Spin conditions in density-matrix bounds: CCl at 2.4 Å, (9e, 7o)

The bond is stretched from 1.66 to 2.4 Å. H is the Coulomb Hamiltonian of 9 electrons in the 7 natural orbitals of a ²B₂ CASSCF/def2-TZVP solution, with 7 inner orbitals (5 a₁, 1 b₁, 1 b₂) kept full. This finite model is defined by its integrals in double precision, and its lower bounds say nothing about the continuum.

Orbitals (C2v labels; main atomic weights):
1 (b₂), 2 (b₁): Cl 3pπ
3 (a₁): C 2sσ
4 (a₁): σ; Cl 3p 64%, C 2p 32%
5 (b₂): C 2pπ
6 (a₁): σ*; C 2p 66%, Cl 3p 30%
7 (b₁): C 2pπ

The determinant Φ with occupations |2222100⟩ and unpaired spins up lies at −497.1496 hartree. E is H's lowest doublet eigenvalue, in millihartree (mEh) from there, and −E will be called the correlation energy. How much does each way of imposing the spin tighten the lower bound, and can the bounds order the doublet and the quartet of this H?

Energy bounds are rounded outwards (lower ones down, upper ones up). The gaps and percentages that follow come from the printed numbers.

⟨H⟩ is linear in the one- and two-electron density matrices (the moments), so its minimum under conditions that every state obeys is a lower bound, here certified in interval arithmetic. The minimizing moments are called the optimum. With annihilators a, occupations n = a†a and their total N, ⟨B†B⟩ ≥ 0 for any linear combination B of monomials aa (D), a†a† (Q) or a†a (G). For aaa (T1) or a†aa (T2), the three-electron terms cancel in ⟨B†B + BB†⟩ ≥ 0. T2′ is ⟨B†B + CC†⟩ ≥ 0, where C is of type a†aa and B adds single annihilators to it.

Full CI (124 ²B₂ functions) gives a state Ψ with the leading weights |2222100⟩ 0.865, |2220120⟩ 0.050, |2121111⟩ 0.025, |2202102⟩ 0.015, |2221110⟩ 0.014, |2120121⟩ 0.0060 and occupations 1.994, 1.957, 1.953, 1.833, 1.005, 0.172, 0.086. Ψ proves E ≤ −80.153 and is numerically exact, so a lower bound's gap to that is its own slack. The lowest quartet (⁴A₂, led by |2221101⟩ 0.791, |2220111⟩ 0.073) is at most −10.550 and the lowest sextet (⁶B₂, led by |2112111⟩ 0.684, |2121111⟩ 0.186) is at most 136.9.

With only ⟨X(N − 9)⟩ = 0, for X = 1 or a†a, every spin is admitted. ⟨X(S_z − 1/2)⟩ = 0 admits every S ≥ 1/2. ⟨S²⟩ = 3/4 can also be put on spin-averaged moments. One can also fix ⟨S²⟩ together with any S_z of the doublet. In the top component, S_z = 1/2, which is Ψ's and has 5 ↑ and 4 ↓ electrons, ⟨S₋S₊⟩ = 3/4 − 1/2×3/2 = 0, so ⟨XS₊⟩ = 0 as well.

Lower bounds on E, with gaps over the correlation energy:
imposed | moments | DQG | DQG+T1 | DQG+T1+T2′ | seconds | ⟨S²⟩ at DQG
no spin | 209 | −97.70 (22%) | −90.88 (13%) | −81.484 (1.7%) | 0.2/0.3/1.5 | 1.11
S², averaged | 209 | −95.78 (19%) | −90.57 (13%) | −81.023 (1.1%) | 0.2/0.3/1.3 | 0.75
S_z = 1/2 alone | 503 | −91.04 (14%) | −85.18 (6.3%) | −80.487 (0.42%) | 0.4/0.8/6.4 | 1.08
S², S_z = 1/2, S₊ | 503 | −85.61 (6.8%) | −83.38 (4.0%) | −80.261 (0.13%) | 0.5/1.1/5.7 | 0.75

The top component closes 65% of the averaged DQG gap.

With S_z = 1/2 alone, the DQG optimum breaks ⟨XS₊⟩ = 0 for X = a†₅↓a₅↑.
term of XS₊ | Ψ | that optimum
a†₁↑a†₅↓a₅↑a₁↓ | 0.000 | 0.000
a†₂↑a†₅↓a₅↑a₂↓ | −0.006 | −0.004
a†₃↑a†₅↓a₅↑a₃↓ | 0.000 | 0.012
a†₄↑a†₅↓a₅↑a₄↓ | −0.008 | 0.005
n₅↓ − n₅↑n₅↓ | 0.013 | 0.057
a†₅↓a†₆↑a₆↓a₅↑ | −0.001 | 0.008
a†₅↓a†₇↑a₇↓a₅↑ | 0.003 | 0.042
sum | 0.001 (0 before rounding) | 0.120

Even in the top component, the DQG optimum violates T1, for example on orbitals 2 [Cl 3pπ], 3 [C 2sσ], 4 [σ], 6 [σ*] and 7 [C 2pπ]. Take B₁ = a₆↑a₃↑a₂↓ and B₂ = a₇↓a₄↑a₃↑ (braces are anticommutators).
rounded mean of | Ψ | DQG
{B₁†, B₁} = n₂↓n₃↑n₆↑ + (1−n₂↓)(1−n₃↑)(1−n₆↑) = 1 − n₂↓ − n₃↑ − n₆↑ + n₂↓n₃↑ + n₂↓n₆↑ + n₃↑n₆↑ | 0.079 | 0.075
{B₂†, B₂} = n₃↑n₄↑n₇↓ + (1−n₃↑)(1−n₄↑)(1−n₇↓) | 0.006 | −0.001
{B₁†, B₂} = −[n₃↑ + (1−n₃↑)]a†₂↓a†₆↑a₇↓a₄↑ = −a†₂↓a†₆↑a₇↓a₄↑ | −0.019 | −0.018
The last column's −0.001 for B₂ is already impossible, and the cross term makes it worse. For B = B₁ + 3B₂, ⟨B†B + BB†⟩ = 0.075 − 9×0.001 − 6×0.018 = −0.042, against 0.019 in Ψ. Alone, this 2×2 block gives E ≥ −85.59, closing 0.4% of the gap.

There too, the DQG optimum violates T2, for example on orbitals 3 [C 2sσ], 4 [σ], 5 [C 2pπ] and 6 [σ*]. Take B₁ = a†₅↑a₆↓a₃↓ and B₂ = a†₅↑a₆↓a₄↓.
rounded mean of | Ψ | DQG
{B₁†, B₁} = n₃↓(1−n₅↑)n₆↓ + (1−n₃↓)n₅↑(1−n₆↓) = n₅↑ − n₃↓n₅↑ + n₃↓n₆↓ − n₅↑n₆↓ | 0.018 | 0.011
{B₂†, B₂} = n₄↓(1−n₅↑)n₆↓ + (1−n₄↓)n₅↑(1−n₆↓) | 0.003 | −0.002
{B₁†, B₂} = [(1−n₅↑)n₆↓ − n₅↑(1−n₆↓)]a†₃↓a₄↓ = −(n₅↑ − n₆↓)a†₃↓a₄↓ | 0.006 | 0.009
The last column's −0.002 for B₂ is already impossible, and the cross term makes it worse. For B = B₁ − B₂, ⟨B†B + BB†⟩ = 0.011 − 0.002 − 2×0.009 = −0.009, against 0.009 in Ψ. Alone, this 2×2 block gives E ≥ −85.50, closing 2.0% of the gap.

With averaged moments, the DQG optimum violates T1, for example on orbitals 4 [σ], 5 [C 2pπ] and 6 [σ*]. For B = a₆↑a₅↑a₄↑, {B†, B} = n₄↑n₅↑n₆↑ + (1−n₄↑)(1−n₅↑)(1−n₆↑) = 1 − n₄↑ − n₅↑ − n₆↑ + n₄↑n₅↑ + n₄↑n₆↑ + n₅↑n₆↑ has the mean 0.004 in the averaged Ψ, but −0.012 in that optimum.

The quartet is bounded with averaged moments and ⟨S²⟩ = 15/4. With the top component's bounds and the two trial energies, that encloses its height above the doublet.
conditions | quartet ≥ | at least | at most
DQG | −41.3 | −41.3 − (−80.153) = 38.853 | −10.550 − (−85.61) = 75.060
DQG+T1 | −26.39 | −26.39 − (−80.153) = 53.763 | −10.550 − (−83.38) = 72.830
DQG+T1+T2′ | −17.68 | −17.68 − (−80.153) = 62.473 | −10.550 − (−80.261) = 69.711
DQG proves that the doublet is the lower of the two in these orbitals, and the last rung pins the splitting to a width of 7.238, or 10% of the trial energies' difference.